Critical couplings of the finite-range well r³ in two dimensions, from Birman–Schwinger traces

In the continuum in two dimensions, H = −∇² − g v(r) (ħ = 1, mass ½), with v(r) = r³ for r < 1 and v = 0 beyond. Bound states with |m| = 1 appear at couplings g₁ < g₂ < …. Bound the first two from the sums Tₙ = Σⱼ gⱼ⁻ⁿ, then repeat for |m| = 2 and for |m| = 3.

Bounds are rounded outwards (lower ones down, upper ones up). Percentages come from the printed numbers.

At zero energy the radial function is r f, with f″ + 3f′/r = −g v f and f(0) = 1. It joins 1/r at r = 1 when the Jost function D(g) = f(1) + f′(1)/2 vanishes. In f = Σ(−g)ⁿfₙ, with f₀ = 1, the step from v fₙ to fₙ₊₁ turns r^p into r^(p+2)/((p + 2)(p + 4)). With D = Σ(−g)ⁿdₙ, so that dₙ₊₁ = ∫₀¹ r v fₙ dr/2:

v f₀ = r³
f₁ = r⁵/35
d₁ = 1/10 = 0.1
v f₁ = r⁸/35
f₂ = r¹⁰/4200
d₂ = 1/700 ≈ 0.001428571
v f₂ = r¹³/4200
f₃ = r¹⁵/1071000
d₃ = 1/126000 ≈ 7.936508×10⁻⁶
d₄ = 1/42840000

Decimals are shown rounded, and later steps use unrounded values. D is the determinant Π(1 − g/gⱼ) of a positive kernel, so T₁ = d₁, T₂ = d₁T₁ − 2d₂, and so on by Newton's identities:

T₂ = 1/100 − 1/350 = 1/140 ≈ 0.007142857
T₃ = 1/1400 − 1/7000 + 1/42000 = 1/1680 ≈ 0.0005952381
T₄ = 1/16800 − 1/98000 + 1/1260000 − 1/10710000 = 1/19992 ≈ 0.00005002001

Positivity means Tₙ^(−1/n) < g₁ < Tₙ₋₁/Tₙ. By Bonferroni's inequalities, the first zero of D cut off at order n is a lower bound for odd n and an upper one for even n. A validated node count gives 11.891099 < g₁ < 11.891100, and brackets give each printed bound's relative error, from the middle of that interval.

n | Tₙ^(−1/n) | Tₙ₋₁/Tₙ | zero at order n
1 | 10.0 (16%) | none | 10.0 (16%)
2 | 11.832 (0.50%) | 14.0 (18%) | 12.09 (1.7%)
3 | 11.8878 (0.028%) | 12.00 (0.92%) | 11.8845 (0.055%)
4 | 11.89088 (0.0018%) | 11.9000 (0.075%) | 11.89125 (0.0013%)

Four traces also define a 2×2 Ritz problem, (T₁ − gT₂)(T₃ − gT₄) = (T₂ − gT₃)², or g² − 252g + 2856 = 0. Its roots G₁ ≈ 11.8948 and G₂ ≈ 240.11 give g₁ ≤ 11.8948, 2.4 times closer than T₃/T₄, and g₂ ≤ 241. Taking G₂⁻⁴ ≈ 3.01×10⁻¹⁰ out of T₄ gives g₁ ≥ 11.89089, barely above 11.89088. Taking G₁⁻² ≈ 0.0070678 out of T₂ gives g₂ ≥ 115, which is 11% below the node count's g₂ ≈ 129.02.

For |m| = 2, the divisor is (p + 2)(p + 6) and D = f(1) + f′(1)/4:
v f₀ = r³
f₁ = r⁵/45
d₁ = 1/20 = 0.05
v f₁ = r⁸/45
f₂ = r¹⁰/6300
d₂ = 1/1800 ≈ 0.0005555556
v f₂ = r¹³/6300
f₃ = r¹⁵/1795500
d₃ = 1/378000 ≈ 2.645503×10⁻⁶
d₄ = 1/143640000
T₂ = 1/400 − 1/900 = 1/720 ≈ 0.001388889
T₃ = 1/14400 − 1/36000 + 1/126000 = 1/20160 ≈ 0.00004960317
T₄ = 1/403200 − 1/1296000 + 1/7560000 − 1/35910000 = 5/2757888 ≈ 1.812982×10⁻⁶
Then g² − 378g + 9576 = 0, so 27.2524 ≤ g₁ ≤ 27.306 and, from T₂, 144 ≤ g₂ ≤ 351.

For |m| = 3, the divisor is (p + 2)(p + 8) and D = f(1) + f′(1)/6:
v f₀ = r³
f₁ = r⁵/55
d₁ = 1/30 ≈ 0.03333333
v f₁ = r⁸/55
f₂ = r¹⁰/8800
d₂ = 1/3300 ≈ 0.0003030303
v f₂ = r¹³/8800
f₃ = r¹⁵/2772000
d₃ = 1/792000 ≈ 1.262626×10⁻⁶
d₄ = 1/332640000
T₂ = 1/900 − 1/1650 = 1/1980 ≈ 0.0005050505
T₃ = 1/59400 − 1/99000 + 1/264000 = 1/95040 ≈ 0.00001052189
T₄ = 1/2851200 − 1/6534000 + 1/23760000 − 1/83160000 = 1/4390848 ≈ 2.277464×10⁻⁷
Then g² − 528g + 22176 = 0, so 45.776 ≤ g₁ ≤ 46.01 and, from T₂, 175 ≤ g₂ ≤ 482.

In these two cases node counts give g₁ ≈ 27.2569 and 45.802, and g₂ ≈ 169.22 and 212.41, so g₂/g₁ goes from 10.9 to 6.21 and 4.64. Bargmann's 1/T₁ now falls short of g₁ by 27% and 35%, and T₂^(−1/2) by 1.6% and 2.8%. Since 46.01 < 115, the first |m| = 3 level binds before the second |m| = 1 level.